Rydberg blockade on an 8-site patch of the triangular lattice, at detuning Δ = −1

8 atoms sit on a triangular grid of spacing 1:
 1   2
   3   4
 5   6
   7   8
A radius of 1.3 blockades 13 pairs: 1–2, 1–3, 2–3, 2–4, 3–4, 3–5, 3–6, 4–6, 5–6, 5–7, 6–7, 6–8, 7–8. No such pair may be doubly excited. In units of half the Rabi frequency, H = −Σ σˣᵢ − Δk on the allowed configurations, where k counts excited atoms and Δ = −1. Bound the lowest energy E₀.

Bounds, including those on Hψ/ψ, ⟨k⟩ and the cliques' levels, are rounded outwards (lower ones down, upper ones up). Widths come from the printed bounds.

Keeping the blockade only inside the cliques {1}, {2,3,4}, {5}, {6,7,8} enlarges the space, which can only lower the energy. Each clique is then a superatom whose drive grows as √size, with lowest level −(−1 + √(1 + 4×3))/2 > −1.303 and −(−1 + √(1 + 4×1))/2 > −0.619, so E₀ ≥ −2×1.303 − 2×0.619 = −3.844.

Off-diagonal elements are ≤ 0, so E₀ ≥ min Hψ/ψ for any ψ > 0 (Barta). The N(k) configurations with k excitations leave at most F(k) atoms free to be excited. Take ψ = 0.5ᵏ. Then Hψ/ψ (last column) is lowest for an excited set that leaves the most free:
k | N | such a set | its free atoms | F | −k/0.5 + k − 0.5F ≥
0 | 1 | {} | {1…8} | 8 | −4
1 | 8 | {1} | {4…8} | 5 | −3.5
2 | 15 | {1,4} | {5,7,8} | 3 | −3.5
3 | 6 | {1,4,5} | {8} | 1 | −3.5
4 | 1 | {1,4,5,8} | {} | 0 | −4
So this ψ gives E₀ ≥ −4.00. From above, ψ = 0.4ᵏ weights the rows by N×0.16ᵏ ≈ 1, 1.28, 0.384, 0.0246, 0.000655. The unrounded weights give ⟨k⟩ ≥ 0.789, so E₀ ≤ −(−1 + 2/0.4)⟨k⟩ ≤ −3.15.

Now let ψ be any function of k. Barta gives E₀ ≥ −3.63 if every ratio r(k) = ψ(k+1)/ψ(k) has F(k)r(k) ≤ 3.63 + k − k/r(k−1). Rounding each down:
  r(0) = 3.63/8 → 0.453
  r(1) = (3.63 + 1 − 1/0.453)/5 → 0.484
  r(2) = (3.63 + 2 − 2/0.484)/3 → 0.499
  r(3) = (3.63 + 3 − 3/0.499)/1 → 0.617
and finally 3.63 + 4 − 4/0.617 ≈ 1.1 ≥ 0. This is a tridiagonal eigenproblem with squared off-diagonals (k+1)F(k) = 8, 10, 9, 4. Rayleigh's upper bound replaces F(k) by its mean (k+1)N(k+1)/N(k), giving 8, 2²×15/8 ≈ 7.50, 3²×6/15 ≈ 3.60, 4²×1/6 ≈ 2.67.

Or each excited atom brings its own factor:
atoms | neighbours | factor | true occupation ≈
1, 8 | 1: {2,3} | 0.53 | 0.17
2, 7 | 2: {1,3,4} | 0.36 | 0.09
4, 5 | 4: {2,3,6} | 0.53 | 0.15
3, 6 | 3: {1,2,4,5,6} | 0.36 | 0.04
Of the 31 configurations, none is worse than the first of these three:
  none excited, all free: −4×0.53 − 4×0.36 ≥ −3.560
  {2} excited, {5,6,7,8} free: 1 − 1/0.36 − 2×0.53 − 2×0.36 ≥ −3.558
  {2,6} excited, none free: 2 − 2/0.36 ≥ −3.556
So E₀ ≥ −3.560, against −4.00 with one factor.

Barta's and Rayleigh's bounds, each optimized separately, with parameters counted after symmetry and widths relative to the 3.2239 that driving provably gains:
  ψ(k), from the two tridiagonal eigenvalues (4 parameters): [−3.6215, −3.1710], 14%
  a factor per excited atom (4 parameters): [−3.5570, −3.2187], 10%
  × a function of k (7 parameters): [−3.3182, −3.2215], 3.0%
  × a factor per free atom (10 parameters): [−3.2323, −3.2238], 0.26%
  × pair factors at distance 2 in the blockade graph (14 parameters): [−3.2261, −3.2239], 0.068%
  eigenvector (all 31 configurations): [−3.2240, −3.2239]

Elsewhere ψ(k) gives [−1.73, −1.64] at Δ = −4, [−5.04, −4.22] at Δ = 0, [−9.99, −9.17] at Δ = 2 and [−80.21, −80.13] at Δ = 20. For large Δ the ends approach −4Δ − 4/Δ and −4Δ − 2.67/Δ.